Classical Heisenberg spins on the triangular lattice, with J₁, J₂ and J₃

The infinite triangular lattice consists of the integer points (x, y), with metric R² = x² + xy + y². Each site has a classical unit vector S in three dimensions, and H = Σ J Sᵢ·Sⱼ, counting each pair once, with couplings labelled by symmetry class.

class | R² | example | pairs per site
1 | 1 | (0,0) to (1,0) | 3
2 | 3 | (0,0) to (1,1) | 3
3 | 4 | (0,0) to (2,0) | 3

Bound the ground-state energy per site, E₀, for (J₁, J₂, J₃) = (3, 1, 1), (6, 3, 5), (−4, 1, −2) and (4, 2, 1).

Decimal bounds are rounded outwards (lower ones down, upper ones up). Gaps come from the printed bounds.

The Luttinger–Tisza method relaxes |S| = 1 on every site to ⟨|S|²⟩ = 1 on average. The energy is then a quadratic form in Fourier modes, so E₀ ≥ min λ(k), where λ is Λ = ½ Σ J e^(ik·r), summed over the separations r. Here k·r = ux + vy.
Λ = J₁(cos u + cos(u−v) + cos v) + J₂(cos(2u−v) + cos(u+v) + cos(u−2v)) + J₃(cos 2u + cos(2u−2v) + cos 2v)

Symmetric points of the zone give:
k₁ = (0°, 0°): 3J₁ + 3J₂ + 3J₃
k₂ = (180°, 0°): 3J₃ − J₁ − J₂
k₃ = (−120°, 120°): (6J₂ − 3J₁ − 3J₃)/2

For (3, 1, 1), in terms of each class's mean C = ⟨Sᵢ·Sⱼ⟩, the energy per site is E = 9C₁ + 3C₂ + 3C₃ ≥ −15. A squared sum of the spins a, b, c, … of a cluster is never negative, and averaging it over the cluster's symmetry images constrains these means. Brackets give the classes of its pairs. Elaborate squares can do better than simple ones, but are listed only where they match the best bound from λ.
On the 6-site cluster a (0,0), b (1,0), c (2,0), d (0,1), e (1,1), f (0,2) [ab, ad, bc, bd, be, ce, de, df, ef in class 1; ae, bf, cd in 2; ac, af, cf in 3], ⟨|a + b + c + d + e + f|²⟩ = 6 + 18C₁ + 6C₂ + 6C₃, so L₁ = 1 + 3C₁ + C₂ + C₃ ≥ 0. So E + 3 = 3L₁ ≥ 0.
In floating point, λ = 15, −1, −3 at the symmetric points. The least found is −3, at k₃.
Coplanar spins at azimuth k·r on the site at r, with k = (90°, −90°), all at polar angle 90° (as whenever none is given), have C = (−1/3, 1/3, −1/3) and E = −3. So E₀ = −3. Relative to the size of the upper bound, the gaps were 400% (bonds) and 0 (squares). The lower bound used only ⟨|S|²⟩ = 1, so it holds for every mode. The uniform mode has eigenvalue 15, so at magnetization M, E ≥ −3 + 18M², and a field h ≥ 36, which adds −hM, saturates the spins.

For (6, 3, 5), E = 18C₁ + 9C₂ + 15C₃ ≥ −42.
On the regular hexagon a (1,0), b (2,0), c (0,1), d (2,1), e (0,2), f (1,2) [ab, ac, bd, ce, df, ef in 1; ad, ae, bc, bf, cf, de in 2; af, be, cd in 3], ⟨|a + b + c + d + e + f|²⟩ = 6 + 12C₁ + 12C₂ + 6C₃, so L₂ = 1 + 2C₁ + 2C₂ + C₃ ≥ 0.
On (0,0), (2,0), (0,2) [all pairs in class 3], ⟨|a + b + c|²⟩ = 3 + 6C₃, so L₃ = 1 + 2C₃ ≥ 0. So E + 87/8 = (9/2)L₁ + (9/4)L₂ + (33/8)L₃ ≥ 0.
Here λ = 42, 6, −15/2 at the symmetric points. A numerical search suggests the line k = (2q, q). Along it, with t = cos q, λ = 40t⁴ + 24t³ − 8t² − 6t − 8, which is least at t = 3/10. The least found is −9.5480, at k = (145.1°, 72.5°). A grid of N steps along each reciprocal period misses at most B(2π/N)²/8, where B sums bounds on Λ's second derivatives in those phases. With B = 140, the grids N = 8, 64, 8192 (refined only where needed, in interval arithmetic) have the least λ = −8, −9.5447, −9.5480, and so prove E₀ ≥ −18.8, −9.72, −9.5481.
Coplanar spins with k = (145.1°, 72.5°) have C = (−0.073468, −0.194505, −0.431668) and E ≤ −9.5479. So −9.5481 ≤ E₀ ≤ −9.5479. The gaps were 340% (bonds), 14% (squares) and 0.0021% (Luttinger–Tisza, all from the grid and rounding).

For (−4, 1, −2), E = −12C₁ + 3C₂ − 6C₃ ≥ −21.
On (0,0), (2,0), (0,1) [ac in 1; bc in 2; ab in 3], ⟨|2a − b − c|²⟩ = 6 − 4C₁ + 2C₂ − 4C₃, so L₄ = 3 − 2C₁ + C₂ − 2C₃ ≥ 0. So E + 15 = 3L₄ + 6(1 − C₁) ≥ 0.
Here λ = −15, −3, 12 at the symmetric points. The least found is −15, at k₁.
Collinear spins with k = (0°, 0°) have C = (1, 1, 1) and E = −15. So E₀ = −15. The gaps were 40% (bonds) and 0 (squares).

For (4, 2, 1), E = 12C₁ + 6C₂ + 3C₃ ≥ −21.
On the centred hexagon a (1,0), b (2,0), c (0,1), d (1,1), e (2,1), f (0,2), g (1,2) [ab, ac, ad, bd, be, cd, cf, de, df, dg, eg, fg in 1; ae, af, bc, bg, cg, ef in 2; ag, bf, ce in 3], L₅ = ⟨|a + b + c + d + e + f + g|²⟩ = 7 + 24C₁ + 12C₂ + 6C₃ ≥ 0. So E + 7/2 = (1/2)L₅ ≥ 0.
Here λ = 21, −3, −3/2 at the symmetric points. A numerical search suggests the line k = (180° + 2q, q). Along it, with t = cos 2q, λ = 2t² − 2t − 3, which is least at t = 1/2, where it is −7/2. The least found is −7/2, at k = (120°, −30°).
Coplanar spins with k = (138.6°, 0°) have C = (−0.1667407, −0.4582963, 0.4168888) and E ≤ −3.4999. So −7/2 ≤ E₀ ≤ −3.4999. The gaps were 500% (bonds) and 0.0029% (squares, at the level of rounding).